A moment bootstrap for the t–J model on the zigzag ladder at n = 5/6

Spin-½ electrons move on an infinite one-dimensional lattice, and the operators c are projected so that no site is doubly occupied. The bonds are of two types:
  α (first neighbours): j–(j+1), with t = 1, J = 1.5
  β (second neighbours): j–(j+2), with t = 0.8, J = 0.96
Each site has four bonds.

  H = Σ_bonds [−t T_ij + J(S_i·S_j − (1/4) n_i n_j)],

with T_ij = Σ_σ (c†_iσ c_jσ + h.c.), n_i = n_i↑ + n_i↓ and S_i the spin at i. There are n = 5/6 electrons per site, and e is the ground-state energy per site. Which families of operators raise the lower bound on e most?

Bounds on e are rounded outwards (lower ones down, upper ones up), and a tiny safety margin can shift even round values. Gaps and percentages come from the rounded bounds.

For any operators O_a, the matrix ⟨O_a† O_b⟩ is positive semidefinite. The expectation values (moments) of a ground state averaged over the symmetries of H obey this. So the least energy of all symmetric moments that do, and that have the given density, is a lower bound, which a sum of squares certifies. The equation of motion
  [c_2↑, H] = −0.8 [c_0↑ + c_4↑] − [c_1↑ + c_3↑] − 0.24 [n_0 + n_4] c_2↑ + 0.48([S_0 + S_4]·σ c_2)↑ + 0.4 n_2 [c_0↑ + c_4↑] − 0.8(S_2·σ [c_0 + c_4])↑ − 0.375 [n_1 + n_3] c_2↑ + 0.75([S_1 + S_3]·σ c_2)↑ + 0.5 n_2 [c_1↑ + c_3↑] − (S_2·σ [c_1 + c_3])↑
suggests which O to try, with σ the Pauli matrices.

Positive density matrices on single bonds, kept throughout, give e ≥ −2.2401. At that optimum the amplitudes g = ⟨c†_i↑ c_j↑⟩ around a site have Σg² = 4 × 0.083² ≈ 0.028, within Pauli's limit ⟨n↑⟩(1 − ⟨n↑⟩) = 0.417 × 0.583 ≈ 0.243. Operators are taken from windows: those of radius 0 to 3, counted in bonds, around the sites 0 2 hold 2, 7, 11 and 15 sites. Taking as O every c_i and c†_i in the largest window gives −2.2326. That optimum has Σg² = 2 × 0.076² + 2 × 0.083² ≈ 0.025. The site is empty, spin up or spin down with probabilities 0.1667, 0.41665 and 0.41665, and Cauchy–Schwarz limits Σg² to 0.1667 × 0.41665 ≈ 0.069. With windows of radius 0, 1, 2 and 3 this bound is −2.2401, −2.2366, −2.2335 and −2.2326.

Upper bounds come from trial states. Uncorrelated sites, filled at random, have energy −41/96. A Fermi sea with one fixed spin direction on each site (hardly any net spin) gives e ≤ −0.8889. Matrix-product states of bond dimension 16, 40 and 100 give e ≤ −1.3221, −1.3250 and −1.3254. A gap is the distance from a lower bound to −1.3254, relative to the energy −41/96 + 1.3254 ≈ 0.8983 gained over the uncorrelated sites.

Each round now tries every remaining family and keeps the best. One-site operators fill the window of radius 2, and the others that of radius 1, which has 11 bonds. Here a pair i, j is a bond; a triple i, j, k is any three connected sites; l is two bonds from i; ñ_i = n_i − 2/3. Adjoints and all spin components are included. The 5-site ρ is the density matrix of the sites 0 1 2 3 4. A ground state also has ⟨[H, O]⟩ = 0, which is tried for number-conserving O of low degree whose equation needs no new moments. Trials above a size limit were skipped. Each entry is the rise of the rounded lower bound, in percent of the distance 0.9072 from −2.2326 to the upper bound, and 0 stands for anything under 0.05.
family | new moments at first | round 1 | round 2 | round 3 | round 4 | round 5
{n_i, S_i, c†_i c_j} | 86 | 72.7 | 1.6 | 0 | 0 | not tried
c_i c_j | 28 | 0 | 0 | 0 | 0 | 0
ñ_i c_j | 69 | 1.7 | 0.9 | 0.2 | 0.3 | kept
S_i c_j | 105 | 88.7 | 3.4 | kept | kept | kept
S_i S_j | 33 | 47.4 | 0 | 0 | 0 | 0
c†_i c_j c_k | 585 | 1.9 | 1.6 | 0.8 | kept | kept
ñ_i ñ_j c_k | 239 | 1.9 | 1.1 | 0.3 | not tried | not tried
c_i c_j c_k | 223 | 0 | 0 | 0 | 0 | not tried
c_i c_l | 20 | 0 | 0 | 0 | 0 | 0
ñ_i c_l | 54 | 0.8 | 0.4 | 0.1 | 0.2 | not tried
S_i S_l | 25 | 0 | 0 | 0 | 0 | 0
5-site ρ | 281 | 90.5 | kept | kept | kept | kept
⟨[H, O]⟩ = 0 | 0 | no equations | 0 | 0 | 0 | 0.1
Most of what S_i c_j offered in round 1 is also supplied by 5-site ρ. Most of what {n_i, S_i, c†_i c_j} offered in round 1 is also supplied by 5-site ρ.

In the ladder each row adds to those above it. The last columns are some uncertified means at one optimum. Sums and limits use their unrounded values.
added | moments | largest matrix | seconds for this solve alone | lower bound | gap | T_ij on α | S_i·S_j on α | n_i n_j on α | T_ij on β | S_i·S_j on β | Σg² | its Cauchy–Schwarz limit
bonds only | 7 | 2 | <0.1 | −2.2401 | 102% | 0.333 | −0.500 | 0.667 | 0.333 | −0.500 | 0.028 | 0.069
c_i | 19 | 15 | <0.1 | −2.2326 | 101% | 0.304 | −0.511 | 0.682 | 0.333 | −0.500 | 0.025 | 0.069
5-site ρ | 300 | 30 | 0.3 | −1.4113 | 9.6% | 0.289 | −0.292 | 0.667 | 0.278 | −0.054 | 0.020 | 0.069
S_i c_j | 364 | 37 | 0.4 | −1.3805 | 6.1% | 0.275 | −0.238 | 0.672 | 0.247 | −0.143 | 0.017 | 0.069
c†_i c_j c_k | 996 | 133 | 4 | −1.3730 | 5.3% | 0.275 | −0.238 | 0.673 | 0.241 | −0.140 | 0.017 | 0.069
ñ_i c_j | 1187 | 155 | 5 | −1.3707 | 5.0% | 0.274 | −0.242 | 0.674 | 0.241 | −0.132 | 0.017 | 0.069
⟨[H, O]⟩ = 0 | 1187 | 155 | 6 | −1.3697 | 4.9% | 0.276 | −0.242 | 0.673 | 0.239 | −0.129 | 0.017 | 0.069
A spin with four neighbours has Σ_j S_i·S_j ≥ −1.5. In the row 'c_i', a site holds a spin with probability 0.833, which allows −1.250, yet the sum is −2.022. The later rows respect this to 0.01.

From the bound −1.3697 after round 5, leaving out 5-site ρ costs 0.0272; S_i c_j costs 0.0245; c†_i c_j c_k costs 0.0093; c_i costs 0.0068; ñ_i c_j costs 0.0032; ⟨[H, O]⟩ = 0 costs 0.0010.

The gap 0.0443 of the best bound splits among the terms of H by the difference of their uncertified means:
term | coefficient per site | mean in the bound | in the best trial state | part of the gap
T_ij on α bonds | −1 | 0.2764 | 0.2713 | 0.0051
S_i·S_j on α bonds | 1.5 | −0.2425 | −0.2728 | −0.0455
n_i n_j on α bonds | −0.375 | 0.6734 | 0.6758 | −0.0009
T_ij on β bonds | −0.8 | 0.2390 | 0.2195 | 0.0156
S_i·S_j on β bonds | 0.96 | −0.1291 | −0.0556 | 0.0706
n_i n_j on β bonds | −0.24 | 0.6747 | 0.6771 | −0.0006

Result: −1.3697 ≤ e ≤ −1.3254, a gap of 4.9%. The best mean-field energy found, −0.8889, is too high by 0.4365 to 0.4808.